Dicke model of 10 qubits with a direct dipole coupling

N = 10 qubits with Pauli matrices X, Y, Z couple to an untruncated mode through q = a + a† and y = ΣXᵢ/√N. In units of a's quantum,
H = a†a + 0.125ΣZᵢ + 0.4qy + 0.5y².
Enclose the ground energy E over all spin sectors, and ⟨q²⟩.

Bounds and percentage ranges are rounded outwards (lower ends down, upper ends up), and product states' energies are rounded up. Gaps and percentage errors come from the printed numbers.

With |A|² = A†A, a†a = |a − a†|²/4 + q²/4 − 1/2, so the commuting coordinates x = (q, y) have the potential xᵀKx/4, with K = [1, 0.8; 0.8, 2]. The qubits' splitting is Δ = 0.25. If their total spin were an oscillator (Holstein–Primakoff), the squared frequencies would be the eigenvalues of diag(1, 0.25)(K + diag(0, 0.25)), so z² − 1.5625z + 0.4025 = 0 and z ≈ 0.325, 1.24. The unrounded roots estimate E as (Σ√z − 1.25)/2 − 1.25 ≈ −1.033668. A product state with ⟨X⟩ = 0, and each mode in its best Gaussian state, gives E ≤ −0.7500. Ritz's method on 891 permutation-symmetric states about it gives E ≤ −1.0338, a gain of C ≈ 0.284.

From below, subtract |A|²/4 for one operator A on each mode and each qubit, as if the ground state were a Gaussian in x.
For a: A = (a − a†) + 0.97q + 0.5y. Its commutator leaves (0.97 − 1)/2 = −0.015.
For a qubit: A = −icY + 0.43(X − y/√10) + (0.22q + 1.38y)/√10. Its own X has the weight 0.43 + (1.38 − 0.43)/10 = 0.525, so c = 0.25/0.525 ≈ 0.47619 makes the commutator supply 0.125Z. In the sum over the group, Σ(X − y/√N)² = N − y² and its cross terms cancel, so the group costs 10(c² + 0.43²)/4 ≤ 1.0292.
Let W's rows be the linear forms in x that end each A. What is left of K is
K + diag(0, 0.43²) − WᵀW = [0.0107, 0.0114; 0.0114, 0.0305].
That is positive semidefinite, with the nonzero pivots 0.011, 0.018, so E ≥ −0.015 − 1.0292 = −1.0442.

With more digits, and with parts of W left out:
restriction | lower bound | gap/C | time
no x in the mode's A (adiabatic) | −1.507 | 1.7 | 10 ms
W diagonal | −1.275 | 0.85 | 10 ms
no q in the qubits' A | −1.060 | 0.092 | 10 ms
no y in the mode's A | −1.087 | 0.19 | 10 ms
no restriction | −1.0390 | 0.018 | 20 ms
The oscillator estimate is too high by 0.046% to 1.9% of C.

Re-optimized squares give H + 0.05q² ≥ −0.9862 and H − 0.05q² ≥ −1.0993. Subtracting E ≤ −1.0338 and dividing shows 0.952 ≤ ⟨q²⟩ ≤ 1.31 in the ground state, where a's vacuum has 1.

With one thing changed, and C taken afresh in each row:
change | product state's ⟨X⟩ | its energy | oscillator estimate | E | gap/C
mode–qubit couplings × 0.25 | 0 | −0.7500 | −1.0019 | [−1.0083, −1.0021] | 0.025
× 0.5 | 0 | −0.7500 | −1.0078 | [−1.0140, −1.0080] | 0.023
× 0.75 | 0 | −0.7500 | −1.0181 | [−1.0239, −1.0182] | 0.021
× 1.5 | 0 | −0.7500 | −1.0904 | [−1.0947, −1.0908] | 0.011
× 2 | 0.944 | −1.605 | unstable | [−1.722, −1.663] | 1.0
each N × 4 | 0 | −4.5000 | −4.7837 | [−4.7849, −4.7836] | 0.0046
each N × 20 | 0 | −24.50000 | −24.78367 | [−24.78391, −24.78366] | 8.8e-4